Stark shift of phenyl thiocyanate at 8 kV/cm

Treat phenyl thiocyanate (SMILES N#CSc1ccccc1), with the dihedral C–C–S–C near 90°, as a rigid rotor with principal axes a, b and c, ignoring nuclear spin and any torsion or inversion (whose tunnelling can average away a component of a real dipole). Its calculated dipole (B3LYP/def2-SVPD) is 4.52 D along the a axis and 1.9 D along the c axis. With no angular momentum about the field, a state is a function of the field's direction n = (x, y, z) in the frame (a, b, c). In GHz, with its rounded rotational constants, a coupling of 0.5034 per D·kV/cm and L = −i n×∇ on the unit sphere,

H = 3.161 L_x² + 0.8398 L_y² + 0.8136 L_z² − 18.2x − 7.7z.

Bound its lowest eigenvalue E, and how well 8 kV/cm orients the dipole. All claims are about this model, not about experiment.

Bounds, including derived ones and any figure marked "at least", are rounded outwards (lower ones down, upper ones up), and the field term's minimum is rounded down. Gaps and percentages come from the printed bounds.

The field term alone gives E ≥ −19.7619. To use the kinetic energy, take Barta's bound E ≥ min Hψ/ψ with ψ = exp(k·n). The linear part of this local energy is (1.6534k_x − 18.2)x + (4.0008k_z − 7.7)z, when k_y = 0, and the rest is −3.161(n×k)_x² − 0.8398(n×k)_y² − 0.8136(n×k)_z². Cancelling the linear part, with k ≈ (11, 0, 1.92), proves E ≥ −110.3, worse than before. The better choice k = (2.8, 0, 0.84) has

Hψ/ψ ≈ −13.5705x − 4.3393z − 0.5926x² + 3.9504xz − 8.609y² − 6.584z².

Add 8.61(x² + y² + z² − 1), which is zero, and complete the squares:

8.017(x + 0.2464z − 0.8463)² + 0.0009744y² + 1.539(z − 0.3235)² − 14.5135.

Done in exact fractions, this gives E ≥ −14.514.

From above, k = (3.1, 0, 0.94) has |⟨n⟩| = coth 2|k| − 1/(2|k|) = 0.8456543, with |k| = 3.239383, and energy (0.8456543/3.239383)(0.8267·3.1² + 2.0004·0.94² − 18.2·3.1 − 7.7·0.94). Hence E ≤ −14.082.

For a convergent ladder, keep the spherical harmonics up to J, and within the rest replace the field term by its minimum, about −19.7619. That lowers H and leaves only shell J + 1 coupled; higher shells lie above 0.8136(J + 2)(J + 3) − 19.7619. At J = 0 the coupled levels solve E = −18.2²/[3(−18.11 − E)] − 7.7²/[3(−15.76 − E)], the rest of shell 1 lies at −15.79, and the bound is the least of all these.

J | lower | Ritz (upper) | gap/|E| | time
0 | −24 | 0 | 170% | 5 ms
1 | −21 | −10 | 78% | 5 ms
2 | −16.8 | −13.2 | 26% | 5 ms
3 | −14.34 | −13.97 | 2.6% | 6 ms
4 | −14.106 | −14.085 | 0.15% | 8 ms
5 | −14.09559 | −14.09478 | 0.0057% | 9 ms
6 | −14.095294 | −14.095272 | 0.00016% | 10 ms
7 | −14.095288 | −14.095286 | 1.4×10⁻⁵% | 20 ms

So the exponentials miss E by 3.0% from below and 0.094% from above, and the ladder passes them at J = 3 and J = 4. Second-order perturbation theory, −(18.2²/1.6534 + 7.7²/4.0008)/3 = −71.7, is too low by at least 57. Harmonic libration about the field, with quanta 5.761 and 6.800, gives half their sum less 19.7619, or −13.48, too high by at least 0.61. Taken alone, the dipole along a gives [−13.137, −13.136] and the dipole along c gives [−3.2715, −3.2714]; their sum is too low by at least 2.3.

E is concave in the field, and its slope against the relative field is −√(18.2² + 7.7²)⟨cos⟩, for the angle between dipole and field. At 7.92 and 8.08 kV/cm it is at least −13.92904 and −14.2617, against at most −14.09528 midway. So (−13.92904 + 14.09528)/0.01 ≤ √(18.2² + 7.7²)⟨cos⟩ ≤ (−14.09528 + 14.2617)/0.01, and for phenyl thiocyanate ⟨cos⟩ lies in [0.84121, 0.84213]. The last Ritz state has ⟨n⟩ = (0.81, 0, 0.246), uncertified, for a dipole along (0.921, 0, 0.39). The next eigenvalue of this H, 1.6534 above E without a field, lies in [−6.948080, −6.948062] by the last row's matrices, which is 7.14720 to 7.14723 above it.

Gaps and ratios use the printed bounds unless stated. Intermediate decimals and uncertified values are each rounded from full precision. The comparisons with E use the table's best bounds, which are tighter than the worked exponentials'.